Casimir bounds for spins 1 on a tetrakis hexahedron

All 14 sites have spin s = 1. H = Σ J Sᵢ·Sⱼ over 36 bonds:
J = 1 on the path 1–2–…–14, 1–4, 1–6, 1–7, 2–4, 2–7, 2–12, 2–13, 3–10, 3–12, 4–6, 4–10, 5–9, 5–10, 6–8, 6–9, 7–13, 7–14, 8–14, 9–11, 9–14, 10–12, 11–14, 12–14
Bound E₀, the lowest of its 4,782,969 energies, by splitting H into solvable pieces.

Bounds are rounded outwards (lower ones down, upper ones up). Gaps, the slack and its shares come from the printed numbers.

If H is a sum of pieces, E₀ is at least the sum of their lowest eigenvalues. S(A) sums the spins on the sites A, so S(A)² = Σ s(s+1) + 2Σ Sᵢ·Sⱼ. Two such spins of sizes a and b, coupled to c (written a ⊗ b → c), have S(A)·S(B) = [c(c+1) − a(a+1) − b(b+1)]/2. Images are under the 48 symmetries generated by (3 13)(4 7)(5 8)(10 14), (2 4 6 7)(3 5 8 13)(9 14 12 10) and (1 3)(6 10)(7 12)(8 11).

Minimizing each bond, E₀ ≥ −36×1×(1 + 1) = −72. That would need S₂·S(1,3,4,7,12,13) = −6×2 = −12, below its minimum −7.

A star is a site with some of its neighbours. A linear program shares the couplings among stars:
  0.5 S₂·S(1,3,4,7,12,13) ≥ −0.5×1×(6 + 1) = −3.5 [8 images]
  0.5 S₁·S(2,4,6,7) ≥ −0.5×1×(4 + 1) = −2.5 [6 images]
Pairs in several pieces get their full J: 2×0.5 = 1 on 1–2, 2–4 (and pairs equivalent by symmetry). So E₀ ≥ −8×3.5 − 6×2.5 = −43. No weights do better: ⟨Sᵢ·Sⱼ⟩ = −1.25 on 1–2; −13/12 on 2–4 (and images) obeys all such inequalities at this energy. But it makes S(1,2,4)² = 6 + 2×(−2×1.25 − 13/12) = −7/6, below its minimum 0.

Adding triangles:
  0.25 S(1,2,4)² ≥ 0 [24 images]
Pairs in several pieces get their full J: 2×0.5 = 1 on 1–2, 2–4 (and pairs equivalent by symmetry). Subtract the squares' s(s+1) terms, 18×2 = 36. So E₀ ≥ −36. Bicliques such as S(2,6)·S(1,4,7) gain nothing.

S(A)², S(B)² and S(A)·S(B) commute, so mixed pieces are solvable too, bonded or not:
  0.4 S₂·S(1,3,4,7,12,13) + 0.05 S(1,3,4,7,12,13)² is least at 1 ⊗ 4 → 3: 0.4×(−5) + 0.05×20 = −1 [8 images]
  0.25 S₁·S(2,4,6,7) + 0.05 S(2,4,6,7)² is least at 1 ⊗ 2 → 1: 0.25×(−3) + 0.05×6 = −0.45 [6 images]
  −0.1 S₂·S(4,5,6,10) + 0.025 S(4,5,6,10)² is least at 1 ⊗ 2 → 3: −0.1×2 + 0.025×6 = −0.05 [24 images]
  −0.2 S₁·S₃ ≥ −0.2×1×1 = −0.2 [12 images]
Pairs in several pieces get their full J: 0.4 + 0.25 + 2×0.1 + 3×0.05 = 1 on 1–2; 2×0.1 − 0.2 = 0 on 1–3; 0.1 − 0.1 = 0 on 1–9; 2×0.4 + 2×0.1 + 4×0.05 − 2×0.1 = 1 on 2–4; 3×0.1 + 2×0.05 − 4×0.1 = 0 on 2–6 (and pairs equivalent by symmetry). Subtract the squares' s(s+1) terms, 6×2 = 12. So E₀ ≥ −8×1 − 6×0.45 − 24×0.05 − 12×0.2 − 12 = −26.3.

Any state's mean energy bounds E₀ from above. A collinear state with 4, 7, 9, 12 down frustrates 1–2, 1–6, 2–3, 2–13, 3–10, 5–6, 5–10, 6–8, 8–14, 10–11, 11–14, 13–14 and gives −24×1 + 12×1 = −12. In a coupled state Sᵢ acts as gᵢS(A) (projection theorem), with g = 1 at first. Joining A to B adds the energy K times the product S(A)·S(B), where K = Σ J gᵢgⱼ over the bonds between them:
  Align S(1,3,5,8,11,13) to 6: g = 1/6.
  Align S(2,6,10,14) to 4: g = 1/4.
  Align S(4,7,9,12) to 4: g = 1/4.
  S(2,6,10,14) with S(4,7,9,12), 4 ⊗ 4 → 4: product (20 − 20 − 20)/2 = −10, K = 12×1×(1/4)×(1/4) = 0.75, energy −7.5; g scales by 1/2 and 1/2.
  S(1,3,5,8,11,13) with S(2,4,6,7,9,10,12,14), 6 ⊗ 4 → 2: product (6 − 42 − 20)/2 = −28, K = 24×1×(1/8)×(1/6) = 0.5, energy −14.
So E₀ ≤ −7.5 − 14 = −21.5, with S = 2.

method | certified E₀ | relative gap to −23.205
36 bonds | ≥ −72.000 | 210%
+ 522 stars | ≥ −43.000 | 85%
+ 24 triangles | ≥ −36.000 | 55%
+ 54 bicliques | ≥ −36.000 | 55%
50 pieces as above | ≥ −26.300 | 13%
best mixed pieces found on pairs, ≤ 6 connected sites, stars or bicliques (0.1 s) | ≥ −26.251 | 13%
SDP, ⟨O†O⟩ ≥ 0 for O linear in the spins (7 moments, <0.1 s) | ≥ −36.001 | 55%
SDP, O quadratic (145 moments, 0.3 s) | ≥ −24.046 | 3.6%
collinear | ≤ −12.000 | 48%
coupled | ≤ −21.500 | 7.3%
matrix-product state (80 multiplets kept, S = 1, 5 s) | ≤ −23.205 | 0

Uncertified ⟨Sᵢ·Sⱼ⟩, averaged over images, in the matrix-product state (coupled state in brackets): −0.794 (−0.583) on 1–2, −0.346 (−0.625) on 2–4. The last split's slack, −23.205 + 26.3 = 3.095, divides among its pieces by how far their means in that state (from unrounded correlations) exceed their minima:
piece | mean | minimum | share with images
−0.1 S₂·S(4,5,6,10) + 0.025 S(4,5,6,10)² | 0.001 | −0.05 | 40%
0.4 S₂·S(1,3,4,7,12,13) + 0.05 S(1,3,4,7,12,13)² | −0.874 | −1 | 33%
0.25 S₁·S(2,4,6,7) + 0.05 S(2,4,6,7)² | −0.362 | −0.45 | 17%
−0.2 S₁·S₃ | −0.172 | −0.2 | 11%
Rounding makes the shares total 101%.